A gap by homotopy, when a simple bound is too crude: 8 electrons in 7 orbitals of methoxyamine

Methoxyamine (CH₅NO, SMILES CON). Bond lengths in Å: C–O 1.41; C–H5, C–H6 1.09. We keep 8 electrons in 7 delocalized RHF/cc-pVDZ orbitals, named by their main parts, and freeze the other 18. Filled in the mean field: 1 = σ(C–O) + σ(C–H5) + σ(C–H6), 2 = σ(C–O) − σ(C–H5) − σ(C–H6), 3 = σ(C–H5) − σ(C–H6) − p(O), 4 = σ(C–H5) − σ(C–H6) + p(O). Empty: 5 = σ*(C–O), 6 = σ*(C–H5) + σ*(C–H6), 7 = σ*(C–H5) − σ*(C–H6).
H = Σ h_pq E_pq + ½ Σ (pq|rs) (E_pq E_rs − δ_qr E_ps), where E_pq = a†_p↑ a_q↑ + a†_p↓ a_q↓. It is defined by its integrals rounded to whole millihartree, with h_pq = h_qp and (pq|rs) = (qp|rs) = (rs|pq). Only the (pq|pq) of at least 1 and the others of size 50 or more are shown.
h11 = −4532, h22 = −3686, h33 = −3583, h44 = −3445, h55 = −3417, h66 = −2623, h77 = −2712, h12 = −284, h15 = 54, h16 = −189, h25 = 179, h26 = 402, h34 = 171, h37 = −297, h47 = −289, h56 = −67
(11|11) = 717, (11|22) = 484, (11|33) = 500, (11|44) = 508, (11|55) = 651, (11|66) = 418, (11|77) = 454, (22|22) = 538, (22|33) = 446, (22|44) = 409, (22|55) = 482, (22|66) = 515, (22|77) = 490, (33|33) = 459, (33|44) = 457, (33|55) = 487, (33|66) = 417, (33|77) = 446, (44|44) = 512, (44|55) = 492, (44|66) = 364, (44|77) = 385, (55|55) = 655, (55|66) = 428, (55|77) = 472, (66|66) = 544, (66|77) = 502, (77|77) = 545
(12|12) = 109, (13|13) = 62, (14|14) = 34, (15|15) = 138, (16|16) = 31, (17|17) = 24, (23|23) = 65, (24|24) = 61, (25|25) = 68, (26|26) = 92, (27|27) = 42, (34|34) = 170, (35|35) = 22, (36|36) = 38, (37|37) = 77, (45|45) = 21, (46|46) = 32, (47|47) = 51, (56|56) = 26, (57|57) = 27, (67|67) = 100
(11|12) = 118, (11|25) = −72, (11|26) = −76, (11|34) = −76, (11|37) = 65, (11|47) = 68, (22|26) = −71, (22|34) = 72, (44|12) = 63, (44|15) = −66, (44|25) = −56, (44|34) = −102, (55|12) = 92, (55|26) = −95, (55|34) = −56, (55|37) = 82, (55|47) = 80, (66|12) = −77, (66|15) = 64, (66|26) = −58, (66|34) = 111, (77|15) = 76, (77|34) = 99, (77|37) = 64
(12|15) = −68, (12|25) = −56, (12|34) = −104, (13|24) = −50, (15|25) = 62, (15|34) = 97, (23|24) = 50, (23|67) = −69, (24|67) = −67, (25|34) = 73, (26|37) = −56

The aim is a proved window on the lowest singlet level of one symmetry, starting from an operator below H whose levels can be written down. The exact low levels and their states were computed first, by diagonalization. No proof relies on them, but they were used to pose the problem, and help to choose the symmetry, where to start, which bounds to try or keep and when to stop. A ket such as |222u00d⟩ is the normalized, spin-adapted configuration with those occupations n1, n2, …, where u and d are single electrons that raise and lower the running spin by ½ (Condon–Shortley phases, creators in orbital order). Numbers are shown rounded, so 0.00 need not be exactly zero, and bounds are rounded outwards. Any number whose inputs aren't all shown comes from unrounded values, and a list of the lowest or largest may stop within a tie.

Setting up
Every term of H conserves the parity of n3 + n4 + n7. E₁ ≤ E₂ ≤ … are the levels of H on the 254 singlet configurations of 8 electrons with n3 + n4 + n7 even.
Measure energies from ⟨2222000|H|2222000⟩ = −18052. The mean field of |2222000⟩, F_pq = h_pq + Σ_r n_r [(pq|rr) − ½(pr|rq)], has F11 = −1036, F22 = −705, F33 = −615, F44 = −450, F55 = 558, F66 = 612 and F77 = 644, with the rest at most 2 in size.
The lowest diagonal energies:
  |2222000⟩ at 0
  ⟨222u00d|H|222u00d⟩ = F77 − F44 − (44|77) + 2(47|47) = 644 + 450 − 385 + 2·51 = 811
  ⟨2u22d00|H|2u22d00⟩ = F55 − F22 − (22|55) + 2(25|25) = 558 + 705 − 482 + 2·68 = 917
  |22u200d⟩ at 967

A trial state for E₁
Let ψ be the normalized lowest state in a trial space of selected configurations, with the mean μ (an upper bound), the residual r = (H − μ)ψ and the variance σ² = |r|². Select |2222000⟩. Then μ = 0.0 and σ² = 98900. Adding a configuration f, with residual r and Δ = H_ff − μ, should lower μ by the second-order gain √(Δ²/4 + r²) − Δ/2 ≈ r²/Δ. Each addition cancels its share of σ², but brings new residuals.
Candidates to add:
  |2202002⟩: r = 77, Δ = 1892, gain 3.1, share 6%
  |2u2d0ud⟩: r = 81, Δ = 1837.5, gain 3.6, share 7%
  |2ud20ud⟩: r = 92, Δ = 1945.5, gain 4.3, share 9%
  |2022200⟩: r = 68, Δ = 1927, gain 2.4, share 5%
  |2022020⟩: r = 92, Δ = 1840, gain 4.6, share 9%
  |ud22200⟩: r = −88, Δ = 2045, gain 3.8, share 8%
  |0222200⟩: r = 138, Δ = 2232, gain 8.5, share 19%
Add all but |2202002⟩ and |2022200⟩, the best five of these for μ. Then μ = −25.5 and σ² = 50700. If the first level is E and the second is at least β > μ, then ⟨(H − E)(H − β)⟩ ≥ 0 gives Temple's bound E ≥ μ − σ²/(β − μ), whose last term is the loss.

Dropping every square
For any occupations ν, put ρ_pp = n_p − ν_p and, for p < q, ρ_pq = E_pq + E_qp. With a and b running over these pairs, H = c + Σ u_a ρ_a + W, where W = ½ Σ (a|b) ρ_a ρ_b and u_pq = h_pq + Σ_r [ν_r (pq|rr) − ½(pr|rq)]. Any part of W with a positive definite matrix is a sum of squares and can be dropped, as in Onsager's argument.
Take ν from |2222000⟩, so that u_pq = F_pq + ½ Σ_r (ν_r − 1)(pr|rq):
  u11 = −1036 + ½(717 + 109 + 62 + 34 − 138 − 31 − 24) = −671.5
  u22 = −705 + ½(109 + 538 + 65 + 61 − 68 − 92 − 42) = −419.5
  u33 = −615 + ½(62 + 65 + 459 + 170 − 22 − 38 − 77) = −305.5
  u44 = −450 + ½(34 + 61 + 170 + 512 − 21 − 32 − 51) = −113.5
  u55 = 558 + ½(138 + 68 + 22 + 21 − 655 − 26 − 27) = 328.5
  u66 = 612 + ½(31 + 92 + 38 + 32 − 26 − 544 − 100) = 373.5
  u77 = 644 + ½(24 + 42 + 77 + 51 − 27 − 100 − 545) = 405
  u15 = 2 + ½(−29 − 56 + 7 − 16 + 11 − 5 − 18) = −51
  u25 = −1 + ½(−68 + 27 − 11 − 12 + 38 − 12 − 4) = −22
  u34 = 1 + ½(−5 + 50 − 15 − 102 + 4 − 34 − 48) = −74
  u37 = 0 + ½(15 − 27 + 38 − 41 − 14 + 43 − 64) = −25
  u47 = 0 + ½(3 − 27 + 18 + 49 − 12 + 43 − 20) = 27
  u12 = 16.5, u16 = −11.5, u26 = 3.5, u56 = −1
There W has the mean ½ Σ (pq|pq)⟨ρ_pq²⟩ = 138 + 31 + 24 + 68 + 92 + 42 + 22 + 38 + 77 + 21 + 32 + 51 = 636, so c = −636. The rounded matrix (a|b) is positive definite, by an exact check, once 1 is added to each (pq|pq) with p < q. As ρ_pq² ≤ 4, this shows that W ≥ −½·1·4·21 = −42. That leaves the one-electron operator 2342 + Σ u_pq E_pq. Rotating the orbitals within each symmetry to diagonalize u turns its diagonal into −675.2, −419.3, −331.0, −90.6, 331.8, 373.6 and 407.6. The lowest fillings in this sector:
  2222000, one singlet: 2342 − 2·675.15 − 2·419.3 − 2·331.0 − 2·90.57 = −690.0
  2221001, one singlet: −690.02 + 90.57 + 407.58 = −191.9
  2212001, one singlet: −690.0 + 331.0 + 407.6 = 48.6
  2122100, one singlet: −690.02 + 419.28 + 331.78 = 61.0
  2122010, one singlet: −690.0 + 419.3 + 373.6 = 102.9
  2220200, one singlet: −690.0 + 2·90.57 + 2·331.8 = 154.7
  2220110, one singlet: −690.02 + 2·90.57 + 331.8 + 373.6 = 196.5
So E₁ ≥ −691, E₂ ≥ −192, E₅ ≥ 102 and E₆ ≥ 154. With β = −192, which isn't above μ, there's no bound yet.

Putting the squares back gradually
Call that one-electron operator B. As V = H − B ≥ 0, every level of H(s) = B + sV rises with s. So start from a level of B that is high enough, and raise s, so that the level below rises towards it. A lower bound on that level there holds for all larger s, which leaves one level fewer to follow (Goerisch's and Plum's homotopy).
The eigenvalues θ₁ ≤ θ₂ ≤ … of H in a trial space of selected configurations (Ritz values) bound the levels from above. Their unit vectors φ_k, with the largest coefficient positive, have residuals r_k = (H − θ_k)φ_k outside that space. Lehmann's bound is Temple's for m states at once. If level m + 1 is at least β > θ_m, then levels 1 to m are at least the eigenvalues, in order, of the matrix L_kl = θ_k δ_kl − r_k·r_l/√((β − θ_k)(β − θ_l)). For every s, select the 131 configurations with at most three electrons moved from |2222000⟩. Each bound is L's top eigenvalue. At each stage, scan all the remaining s up to 1, in steps of 0.02, and take the one with the highest bound plus 15s, which favours long steps. The rows show that s, up to two others near it and the one nearest the estimate. The homotopy was run from each of B's levels 3 to 8, in each of three trial spaces. The run below was picked, among those of at most four stages that raise s at least twice, for a wide gap at a low cost. A run with more stages reached β = 167 (computed).
At s = 0, θ₅ = 103 belongs to 0.99|2u220d0⟩ + 0.07|2u2u0dd⟩ + …, in which ⟨V⟩ = 914. So it should reach β = 154 near s = 51/914 = 0.06. From the scan:
  s = 0: θ₅ = 102.9, L55 = 102.9 − 1.17/51.1 = 102.9, level 5 ≥ 102
  s = 0.04: θ₅ = 139.3, L55 = 139.3 − 1.20/14.7 = 139.2, level 5 ≥ 139
  s = 0.06: θ₅ = 157.4, too far
Take s = 0.04, so E₅ ≥ 139.
At s = 0.04, θ₄ = 96 belongs to 0.98|2u22d00⟩ + 0.16|22u200d⟩ + …, in which ⟨V⟩ = 868. So it should reach β = 139 near s = 0.04 + 43/868 = 0.09. From the scan:
  s = 0.04: θ₄ = 95.6, L44 = 95.6 − 1.19/43.4 = 95.6, level 4 ≥ 95
  s = 0.06: θ₄ = 113.0, L44 = 113.0 − 2.79/26.0 = 112.9, level 4 ≥ 112
  s = 0.08: θ₄ = 130.5, L44 = 130.5 − 5.04/8.50 = 129.9, level 4 ≥ 129
Take s = 0.08, so E₄ ≥ 129.
At s = 0.08, θ₃ = 120 belongs to 0.89|22u200d⟩ − 0.35|2u22d00⟩ + …, in which ⟨V⟩ = 864. So it should reach β = 129 near s = 0.08 + 9/864 = 0.09. From the scan:
  s = 0.08: θ₃ = 120.0, L33 = 120.04 − 4.46/8.96 = 119.5, level 3 ≥ 119
  s = 0.1: θ₃ = 137.2, too far
Take s = 0.08, so E₃ ≥ 119.
At s = 0.08, θ₂ = −105 belongs to 0.95|222u00d⟩ − 0.29|22u200d⟩ + …, in which ⟨V⟩ = 1051. So it should reach β = 119 near s = 0.08 + 224/1051 = 0.29. From the scan:
  s = 0.18: θ₂ = −3.4, L22 = −3.38 − 6.83/122 = −3.4, level 2 ≥ −4
  s = 0.26: θ₂ = 74.5, L22 = 74.46 − 28.3/44.5 = 73.8, level 2 ≥ 73
  s = 0.3: θ₂ = 112.3, L22 = 112.33 − 57.3/6.67 = 103.7, level 2 ≥ 103
Take s = 0.3, so E₂ ≥ 103.

Closing the window on E₁
With β = 103, E₁ ≥ −25.54 − 50700/128.54 = −420. From here, aim for a window of at most 2 on E₁.

Improving the trial state for E₁
The largest |r| are 81 on |2202002⟩, 73 on |22ud002⟩ and 69 on |ud22020⟩. Totals above each cut:
  above 30: 14 configurations, gain 21, share 84%
  above 20: 21 configurations, gain 23, share 93%
  above 10: 32 configurations, gain 24, share 98%
  above 3: 52 configurations, gain 25, share 99.6%
This step's goal is to bring the window on E₁ below 1.8. Of the cuts on |r| that were tried (50, 30, 20, 10, 5 and 3), take the highest that meets the goal. Add all above 3, and then any whose new residuals are above it, which takes the trial space from six to 106 configurations. Then μ = −51.38 and σ² = 277. So E₁ ≥ −51.376 − 277/154 = −53.18.

Result
So E₁ lies in [−53.18, −51.37], a window of 1.81. Diagonalization gives E₁ = −51.465 and E₂ = 701 (computed).

A second case: 8 electrons in 6 orbitals of methoxyamine with its C–O bond stretched to 1.65 Å

Methoxyamine (CH₅NO, SMILES CON), with its C–O bond stretched from 1.41 to 1.65 Å. Bond lengths in Å: C–H4 1.09. We keep 8 electrons in 6 localized RHF/def2-SVP orbitals, and freeze the other 18. Filled in the mean field: 1 = sp(O), 2 = σ(C–H4), 3 = σ(C–O), 4 = p(O). Empty: 5 = σ*(C–O), 6 = σ*(C–H4).
Now H has these integrals:
h11 = −4687, h22 = −3130, h33 = −4466, h44 = −4308, h55 = −3455, h66 = −2228, h12 = −33, h13 = −356, h15 = 82, h16 = 34, h23 = −140, h25 = −158, h26 = −251, h35 = 624, h36 = 2, h56 = −123
(11|11) = 893, (11|22) = 254, (11|33) = 564, (11|44) = 728, (11|55) = 482, (11|66) = 249, (22|22) = 708, (22|33) = 358, (22|44) = 259, (22|55) = 431, (22|66) = 637, (33|33) = 737, (33|44) = 614, (33|55) = 615, (33|66) = 360, (44|44) = 776, (44|55) = 501, (44|66) = 257, (55|55) = 610, (55|66) = 433, (66|66) = 628
(12|12) = 1, (13|13) = 36, (14|14) = 112, (15|15) = 39, (16|16) = 1, (23|23) = 10, (25|25) = 25, (26|26) = 152, (34|34) = 49, (35|35) = 176, (36|36) = 10, (45|45) = 21, (56|56) = 24
(11|12) = 7, (11|13) = −3, (11|15) = 34, (11|16) = −11, (11|23) = 11, (11|25) = 24, (11|26) = 24, (11|35) = −184, (11|36) = −7, (11|56) = 22, (22|12) = −13, (22|13) = 13, (22|15) = −28, (22|16) = 1, (22|23) = 6, (22|25) = 6, (22|26) = 3, (22|35) = 90, (22|36) = 22, (22|56) = 10, (33|12) = 3, (33|13) = 52, (33|15) = −47, (33|16) = −5, (33|23) = 18, (33|25) = 32, (33|26) = 71, (33|35) = −110, (33|36) = −6, (33|56) = 21, (44|12) = 5, (44|13) = 30, (44|15) = −2, (44|16) = −8, (44|23) = 8, (44|25) = 24, (44|26) = 32, (44|35) = −185, (44|36) = −10, (44|56) = 20, (55|12) = −1, (55|13) = 27, (55|15) = −39, (55|16) = −3, (55|23) = 15, (55|25) = 21, (55|26) = 101, (55|35) = −10, (55|36) = −3, (55|56) = 9, (66|12) = −11, (66|13) = 10, (66|15) = −29, (66|16) = 3, (66|23) = 3, (66|25) = 3, (66|26) = −5, (66|35) = 92, (66|36) = 17, (66|56) = 4
(12|15) = 1, (12|25) = −1, (12|26) = 1, (12|35) = −4, (12|36) = −1, (12|56) = −1, (13|15) = −34, (13|16) = −2, (13|23) = 4, (13|25) = 4, (13|35) = −20, (13|36) = 1, (13|56) = 5, (14|34) = 40, (14|45) = −18, (14|46) = −2, (15|16) = 1, (15|23) = −3, (15|25) = −2, (15|26) = −10, (15|35) = −6, (15|56) = −1, (16|23) = −1, (16|25) = −2, (16|26) = −4, (16|35) = 4, (16|36) = −1, (16|56) = −2, (23|25) = 15, (23|26) = 10, (23|35) = 6, (23|36) = 7, (23|56) = 12, (24|45) = 1, (25|26) = 6, (25|35) = −2, (25|36) = 11, (25|56) = 21, (26|35) = 36, (26|36) = −5, (26|56) = −4, (34|45) = −27, (34|46) = −2, (35|36) = 10, (35|56) = −9, (36|56) = 14, (45|46) = 2

The aim is a proved window on the lowest singlet level of one symmetry, starting from an operator below H whose levels can be written down. Again the exact levels and states were used to pose the problem, and help to choose the symmetry, where to start, which bounds to try or keep and when to stop.

Setting up
Every term of H conserves the parity of n4. E₁ ≤ E₂ ≤ … are the levels of H on the 65 singlet configurations of 8 electrons with n4 even.
Measure energies from ⟨222200|H|222200⟩ = −19376. The mean field of |222200⟩ has F11 = −851, F22 = −691, F33 = −752, F44 = −491, F55 = 342, F66 = 615, F12 = −27, F13 = −261 and F23 = −78, with the rest at most 4 in size.
The lowest diagonal energies:
  |222200⟩ at 0
  ⟨2u22d0|H|2u22d0⟩ = F55 − F22 − (22|55) + 2(25|25) = 342 + 691 − 431 + 2·25 = 652 (σ(C–H4) → σ*(C–O))
  ⟨u222d0|H|u222d0⟩ = F55 − F11 − (11|55) + 2(15|15) = 342 + 851 − 482 + 2·39 = 789 (sp(O) → σ*(C–O))
  ⟨22u2d0|H|22u2d0⟩ = F55 − F33 − (33|55) + 2(35|35) = 342 + 752 − 615 + 2·176 = 831 (σ(C–O) → σ*(C–O))

A trial state for E₁
Select |222200⟩. Then μ = 0.0 and σ² = 61700.
Candidates to add:
  |220220⟩ (σ(C–O)² → σ*(C–O)²): r = 176, Δ = 1427, gain 21, share 50%
  |2uu2dd⟩: r = 43, Δ = 1658.5, gain 1.1, share 3%
  |2ud2ud⟩: r = −47, Δ = 1363.5, gain 1.6, share 4%
  |202202⟩ (σ(C–H4)² → σ*(C–H4)²): r = 152, Δ = 1704, gain 13, share 37%
Add |220220⟩ and |202202⟩, the best two of these for μ. Then μ = −34.48 and σ² = 10000.

Dropping every square
Take ν from |222200⟩, so that u_pq = F_pq + ½ Σ_r (ν_r − 1)(pr|rq):
  u11 = −851 + ½(893 + 1 + 36 + 112 − 39 − 1) = −350
  u22 = −691 + ½(1 + 708 + 10 − 25 − 152) = −420
  u33 = −752 + ½(36 + 10 + 737 + 49 − 176 − 10) = −429
  u44 = −491 + ½(112 + 49 + 776 − 21) = −33
  u55 = 342 + ½(39 + 25 + 176 + 21 − 610 − 24) = 155.5
  u66 = 615 + ½(1 + 152 + 10 − 24 − 628) = 370.5
  u13 = −261 + ½(−3 + 52 + 40 + 6 + 1) = −213
  u35 = 2 + ½(−34 + 15 − 110 − 27 + 10 − 14) = −78
  u12 = −25, u15 = 19, u16 = −7.5, u23 = −62.5, u25 = −1.5, u26 = −4, u36 = −4, u56 = 7
There W has the mean ½ Σ (pq|pq)⟨ρ_pq²⟩ = 39 + 1 + 25 + 152 + 176 + 10 + 21 = 424, so c = −424. The rounded matrix (a|b) is positive definite, by an exact check, once 1 is added to each (pq|pq) with p < q. As ρ_pq² ≤ 4, this shows that W ≥ −½·1·4·15 = −30. That leaves the one-electron operator 2010 + Σ u_pq E_pq. Rotating the orbitals within each symmetry to diagonalize u turns its diagonal into −183.3, −401.9, −629.0, −33.0, 170.4 and 370.8. The lowest fillings in this sector:
  222200, one singlet: 2010 − 2·183.3 − 2·401.9 − 2·629.03 − 2·33.0 = −484.5
  122210, one singlet: −484.5 + 183.3 + 170.4 = −130.8
  222020, one singlet: −484.5 + 2·33.0 + 2·170.4 = −77.7
  122201, one singlet: −484.46 + 183.3 + 370.84 = 69.7
  212210, one singlet: −484.5 + 401.9 + 170.4 = 87.8
  222011, one singlet: −484.46 + 2·33.0 + 170.4 + 370.84 = 122.8
  022220, one singlet: −484.5 + 2·183.3 + 2·170.4 = 222.9
So E₁ ≥ −485, E₂ ≥ −131, E₅ ≥ 87 and E₆ ≥ 122. With β = −131, which isn't above μ, there's no bound yet.

Putting the squares back gradually
For every s, select the 53 configurations with at most three electrons moved from |222200⟩. The homotopy was run from each of B's levels 3 to 8, in each of two trial spaces. The run below was picked, among those of at most four stages that raise s at least twice, for a wide gap at a low cost. A run with more stages reached β = 103 (computed).
At s = 0, θ₅ = 88 belongs to 0.93|2u22d0⟩ − 0.25|u222d0⟩ + …, in which ⟨V⟩ = 560. So it should reach β = 122 near s = 34/560 = 0.06. From the scan:
  s = 0: θ₅ = 87.8, L55 = 87.8 − 0.00255/34.2 = 87.8, level 5 ≥ 87
  s = 0.04: θ₅ = 110.1, L55 = 110.1 − 0.110/11.9 = 110.1, level 5 ≥ 110
  s = 0.06: θ₅ = 125.9, too far
Take s = 0.04, so E₅ ≥ 110. There θ₄ = 107.5 leaves no room for another step, but the same matrix gives E₄ ≥ 107.
At s = 0.04, θ₃ = −31 belongs to 1.00|222020⟩ − 0.04|2220ud⟩ + …, in which ⟨V⟩ = 1169. So it should reach β = 107 near s = 0.04 + 138/1169 = 0.16. From the scan:
  s = 0.12: θ₃ = 62.2, L33 = 62.2 − 325/44.8 = 54.9, level 3 ≥ 54
  s = 0.14: θ₃ = 85.3, L33 = 85.3 − 439/21.7 = 65.1, level 3 ≥ 65
  s = 0.16: θ₃ = 108.3, too far
Take s = 0.14, so E₃ ≥ 65.
At s = 0.14, θ₂ = −23 belongs to 0.74|u222d0⟩ − 0.62|22u2d0⟩ + …, in which ⟨V⟩ = 741. So it should reach β = 65 near s = 0.14 + 88/741 = 0.26. From the scan:
  s = 0.18: θ₂ = 6.2, L22 = 6.16 − 19.1/58.8 = 5.8, level 2 ≥ 5
  s = 0.26: θ₂ = 63.1, L22 = 63.12 − 15.1/1.88 = 55.1, level 2 ≥ 55
  s = 0.28: θ₂ = 77.0, too far
Take s = 0.26, so E₂ ≥ 55.

Closing the window on E₁
With β = 55, E₁ ≥ −34.48 − 10000/89.5 = −147. From here, aim for a window of at most 10 on E₁.

Improving the trial state for E₁
The largest |r| are 51 on |u2d220⟩, 44 on |2ud2ud⟩ and 34 on |022220⟩. Totals above each cut:
  above 50: one configuration, gain 1.7, share 26%
  above 30: five configurations, gain 4.5, share 77%
  above 10: 13 configurations, gain 5.8, share 96%
  above 5: 18 configurations, gain 6.0, share 99.1%
This step's goal is to bring the window on E₁ below 9.2. Of the cuts on |r| that were tried (50, 30, 20 and 10), take the highest that meets the goal. Add all above 10, and then any whose new residuals are above it, which takes the trial space from three to 19 configurations. Then μ = −41.0 and σ² = 472. So E₁ ≥ −41.0 − 472/96.0 = −46.0.

Result
So E₁ lies in [−46, −41], a window of 5. Diagonalization gives E₁ = −41.22 and E₂ = 505 (computed).